How much frustration a ferromagnet on a five-coordinated tetragonal net survives, J = (−1, −1, J₃)

Spins 1/2 sit on an infinite five-coordinated tetragonal net. Its 3D cell has four sites (A1 to A4), and A4(1,0,0) is A4 shifted by (1,0,0) cells. Each cell's ten bonds form three symmetry classes:
class 1, J₁ = −1: A1–A2, A1–A3, A2–A4, A3–A4 (making squares)
class 2, J₂ = −1: A1–A4(1,0,0), A1–A4(0,0,−1), A2–A3(0,−1,0), A2–A3(−1,−1,−1) (making chains)
class 3, J₃ > 0: A1–A4(1,1,0), A2–A3(0,−1,−1) (making dimers)
H = Σ J Sᵢ·Sⱼ counts each bond once, with ħ = 1. Bound J₃*, the largest J₃ at which the fully polarized state is a ground state.

Bounds are rounded outwards (lower ones down, upper ones up), and a tiny safety margin can shift even round values. Gaps and percentages come from the printed bounds.

Let p₁, p₂, p₃ average the singlet projector Π = 1/4 − S·S by class. A cell's energy exceeds the polarized state's by 4p₁ + 4p₂ − 2J₃p₃. Three spins obey aΠ₁₂ + bΠ₂₃ ≥ Π₁₃/(1/a + 1/b) for a, b > 0, like conductances in series. The path A1–A4(1,0,0)–A3(1,0,0)–A2(1,1,0)–A4(1,1,0) spans a class-3 bond. Sharing each ferromagnetic coupling among that path's symmetry copies gives 1 to each of its two class-1 bonds and 1 to each of its two class-2 bonds. So J₃* ≥ 1/(2 × 1 + 2 × 1) = 1/4.

To test magnons of long wavelength, tilt the spins by small angles proportional to u = 0, −1, 2, 1 on A1, A2, A3, A4, growing by 0, 5 and 0 per cell along the axes. A bond's Π is then proportional to (Δu)², and by class Σ(Δu)² is 2 × 1² + 2 × 2² = 10, 2 × 1² + 2 × 2² = 10 and 2² + 6² = 40. So J₃* ≤ (10 + 10)/40 = 1/2 = 0.5.

A search for compact bound states of two, three or four magnons found none that beats one magnon.

Spread the coefficients of 4p₁ + 4p₂ − 2J₃p₃ over a cluster to make an operator W, perhaps with added terms whose weights cancel over equivalent places. If W ≥ 0, then summing its symmetry copies shows that no state lies below the polarized one, so J₃* ≥ J₃. Here are six of 50 clusters tried with tuned weights, each the best trade-off of bound and simplicity in its size range, except V, picked as a weaker contrast:
I, a pentagon with one of its 15 neighbours: A1, A2, A3(0,−1,0), A1(0,−1,0), A4(1,0,0), A4(0,−1,−1)
II, a pentagon with four of its 15 neighbours: A1, A2, A3(0,−1,0), A1(0,−1,0), A4(1,0,0), A3(0,−1,−1), A2(1,0,0), A4(0,−1,−1), A4
III, a pentagon with six of its 15 neighbours: A1, A2, A3(0,−1,0), A1(0,−1,0), A4(1,0,0), A3(0,−1,−1), A2(1,0,0), A4(0,−1,−1), A2(1,0,1), A1(1,0,1), A4
IV, A1 with its five neighbours and seven further sites: A1, A3, A2, A4(1,1,0), A2(1,1,0), A4(1,0,0), A4(0,0,−1), A3(1,0,0), A3(0,0,−1), A2(0,1,0), A2(1,1,1), A1(0,1,0), A1(1,1,1)
V, a class-3 bond with its eight neighbours and three further sites: A1, A4(1,1,0), A2(1,1,0), A3, A3(1,1,0), A1(0,1,0), A1(1,1,1), A2, A4(1,0,0), A4(0,0,−1), A1(1,1,0), A3(1,0,0), A3(0,0,−1)
VI, A1 with its five neighbours and eight further sites: A1, A3, A2, A4(1,1,0), A4, A4(1,0,0), A4(0,0,−1), A2(1,1,0), A3(1,0,0), A3(0,0,−1), A2(0,1,0), A2(1,1,1), A1(0,1,0), A1(1,1,1)
The table has the best J₃ at which a search by Newton's method certified each, to 0.001, with the number of free weights in brackets.
cluster | sites | equal weights | tuned weights | added pair terms | added four-site terms | gap relative to 0.500 | seconds
I | 6 | 0.199 | 0.249 (3) | 0.341 (7) | 0.342 (10) | 32% | 0.4
II | 9 | 0.333 | 0.359 (8) | 0.378 (22) | not run | 24% | 1
III | 11 | 0.322 | 0.374 (11) | 0.396 (35) | not run | 21% | 8
IV | 13 | 0.313 | 0.386 (8) | 0.410 (27) | not run | 18% | 17
V | 13 | 0.124 | 0.249 (8) | 0.402 (28) | not run | 20% | 14
VI | 14 | 0.288 | 0.389 (10) | 0.421 (32) | not run | 16% | 20

At J₃ = 0.38, number the sites of IV from 1 to 13 and share out these weights evenly:
Π, class 1, total 4: 1 over 1–2; 0.1 over 1–3; 1 over 4–5; 0.9 over 6–8, 7–9; 1 over 10–12, 11–13
Π, class 2, total 4: 1 over 1–6, 1–7; 1 over 2–10, 2–11; 1 over 4–12, 4–13; 1 over 5–8, 5–9
Π, class 3, total −0.76: −0.46 over 1–4; −0.3 over 8–11, 9–10
Interval Cholesky factorization proves W ≥ 0.0095 outside the polarized multiplet, where it vanishes, so J₃* ≥ 0.38. The table's 0.386 comes from a separate certificate at that J₃, with the weights tuned to seven decimals.

The best lower bound is the table's entry for VI with added pair terms, whose certificate isn't printed. So 0.421 ≤ J₃* ≤ 0.500. Cluster VI closes 68% of the distance from 0.25 to 0.500. No state tried beats the single magnon's 0.500, but the bounds leave room for one.